Rydberg blockade on a 9×5 array, at detuning Δ = −1

45 atoms sit on a square grid of spacing 1:
  1  2  3  4  5
  6  7  8  9 10
 11 12 13 14 15
 16 17 18 19 20
 21 22 23 24 25
 26 27 28 29 30
 31 32 33 34 35
 36 37 38 39 40
 41 42 43 44 45
A radius of 2.1 blockades 202 pairs. No such pair may be doubly excited. In units of half the Rabi frequency, H = −Σ σˣᵢ − Δk on the allowed configurations, where k counts excited atoms and Δ = −1. Bound the lowest energy E₀.

Bounds, including those on Hψ/ψ, ⟨k⟩ and the cliques' levels, are rounded outwards (lower ones down, upper ones up). Widths come from the printed bounds.

Keeping the blockade only inside the cliques {1,11}, {2,6,7,8,12}, {3,4,5,9}, {10,14,15,20}, {13,17,18,19,23}, {16,21,22,26}, {24,28,29,30,34}, {25}, {27,31,32,33,37}, {35,39,40,45}, {36,41}, {38,42,43,44} enlarges the space, which can only lower the energy. Each clique is then a superatom whose drive grows as √size, with lowest level −(−1 + √(1 + 4×5))/2 > −1.792, −(−1 + √(1 + 4×4))/2 > −1.562, −(−1 + √(1 + 4×2))/2 = −1 and −(−1 + √(1 + 4×1))/2 > −0.619, so E₀ ≥ −4×1.792 − 5×1.562 − 2×1 − 0.619 = −17.597.

Off-diagonal elements are ≤ 0, so E₀ ≥ min Hψ/ψ for any ψ > 0 (Barta). The N(k) configurations with k excitations leave at most F(k) atoms free to be excited. Take ψ = 0.37ᵏ. Then Hψ/ψ (last column) is lowest for an excited set that leaves the most free:
k | N | such a set | F | −k/0.37 + k − 0.37F ≥
0 | 1 | {} | 45 | −16.65
1 | 45 | {1} | 39 | −16.14
2 | 788 | {1,5} | 34 | −15.99
3 | 6924 | {1,5,8} | 29 | −15.84
4 | 32,942 | {1,5,8,16} | 24 | −15.7
5 | 85,625 | {1,5,8,16,20} | 19 | −15.55
6 | 117,264 | {1,5,8,16,20,23} | 14 | −15.4
7 | 77,870 | {1,4,15,30,38,41,45} | 9 | −15.25
8 | 21,474 | {1,4,12,15,21,24,32,41} | 5 | −15.48
9 | 1726 | {1,4,12,15,21,24,32,35,41} | 1 | −15.7
10 | 8 | {1,4,12,15,21,24,32,35,41,44} | 0 | −17.03
So this ψ gives E₀ ≥ −17.03. From above, ψ = 0.3ᵏ weights the rows by N×0.09ᵏ, mostly k = 0 (5.2%), k = 1 (21.1%), k = 2 (33.2%), k = 3 (26.3%), k = 4 (11.2%) and k = 5 (2.6%). The unrounded weights give ⟨k⟩ ≥ 2.265, so E₀ ≤ −(−1 + 2/0.3)⟨k⟩ ≤ −12.83.

Now let ψ be any function of k. Barta gives E₀ ≥ −15.77 if every ratio r(k) = ψ(k+1)/ψ(k) has F(k)r(k) ≤ 15.77 + k − k/r(k−1). Rounding each down:
  r(0) = 15.77/45 → 0.35044
  r(1) = (15.77 + 1 − 1/0.35044)/39 → 0.35683
  r(2) = (15.77 + 2 − 2/0.35683)/34 → 0.35779
  r(3) = (15.77 + 3 − 3/0.35779)/29 → 0.35811
  r(4) = (15.77 + 4 − 4/0.35811)/24 → 0.35834
  r(5) = (15.77 + 5 − 5/0.35834)/19 → 0.35877
  r(6) = (15.77 + 6 − 6/0.35877)/14 → 0.36044
  r(7) = (15.77 + 7 − 7/0.36044)/9 → 0.37214
  r(8) = (15.77 + 8 − 8/0.37214)/5 → 0.45454
  r(9) = (15.77 + 9 − 9/0.45454)/1 → 4.96976
and finally 15.77 + 10 − 10/4.96976 ≈ 24 ≥ 0. This is a tridiagonal eigenproblem with squared off-diagonals (k+1)F(k) = 45, 78, 102, 116, 120, 114, 98, 72, 45, 10. Rayleigh's upper bound replaces F(k) by its mean (k+1)N(k+1)/N(k), giving 45, 70.0, 79.1, 76.1, 65.0, 49.3, 32.5, 17.6, 6.51, 0.463.

Or each excited atom brings its own factor:
atoms | neighbours | factor | true occupation ≈
1, 5, 41, 45 | 1: {2,3,6,7,11} | 0.44 | 0.10
2, 4, 42, 44 | 2: {1,3,4,6,7,8,12} | 0.41 | 0.06
6, 10, 36, 40 | 6: {1,2,7,8,11,12,16} | 0.37 | 0.06
3, 43 | 3: {1,2,4,5,7,8,9,13} | 0.38 | 0.05
11, 15, 31, 35 | 11: {1,6,7,12,13,16,17,21} | 0.37 | 0.06
16, 20, 26, 30 | 16: {6,11,12,17,18,21,22,26} | 0.38 | 0.06
21, 25 | 21: {11,16,17,22,23,26,27,31} | 0.39 | 0.06
7, 9, 37, 39 | 7: {1,2,3,6,8,9,11,12,13,17} | 0.3 | 0.04
8, 38 | 8: {2,3,4,6,7,9,10,12,13,14,18} | 0.33 | 0.04
12, 14, 32, 34 | 12: {2,6,7,8,11,13,14,16,17,18,22} | 0.35 | 0.04
17, 19, 27, 29 | 17: {7,11,12,13,16,18,19,21,22,23,27} | 0.34 | 0.04
22, 24 | 22: {12,16,17,18,21,23,24,26,27,28,32} | 0.33 | 0.04
13, 33 | 13: {3,7,8,9,11,12,14,15,17,18,19,23} | 0.3 | 0.04
18, 28 | 18: {8,12,13,14,16,17,19,20,22,23,24,28} | 0.33 | 0.04
23 | 23: {13,17,18,19,21,22,24,25,27,28,29,33} | 0.33 | 0.04
Of the 344,667 configurations, none is worse than the first of these three:
  {1,5,8,17,20,26,29,38,41,45} excited, none free: 10 − 4/0.44 − 2/0.33 − 2/0.34 − 2/0.38 ≥ −16.298
  none excited, all free: −4×0.44 − 4×0.41 − 6×0.38 − 8×0.37 − 6×0.3 − 7×0.33 − 4×0.35 − 4×0.34 − 2×0.39 ≥ −16.290
  {4,7,15,16,23,30,31,39,42} excited, none free: 9 − 2/0.41 − 2/0.3 − 2/0.37 − 2/0.38 − 1/0.33 ≥ −16.244
So E₀ ≥ −16.298, against −17.03 with one factor.

Barta's and Rayleigh's bounds, each optimized separately, with parameters counted after symmetry and widths relative to the 12.9847 that driving provably gains:
  ψ(k), from the two tridiagonal eigenvalues (10 parameters): [−15.7689, −12.8553], 22%
  a factor per excited atom (15 parameters, 1 s): [−16.2497, −12.9452], 25%
  × a function of k (24 parameters, 5 s): [−14.7370, −12.9541], 14%
  × a factor per free atom (39 parameters, 5 s): [−13.2110, −12.9835], 1.8%
  eigenvector (all 344,667 configurations, 1 s): [−12.9848, −12.9847]

Eigenvectors also give E₀ ≥ −12.4009 at Δ = −1.25 and −13.6106 at −0.75. By concavity in Δ, the ground state's ⟨k⟩ lies between 4(12.9847 − 12.4009) = 2.3352 and 4(13.6106 − 12.9847) = 2.5036.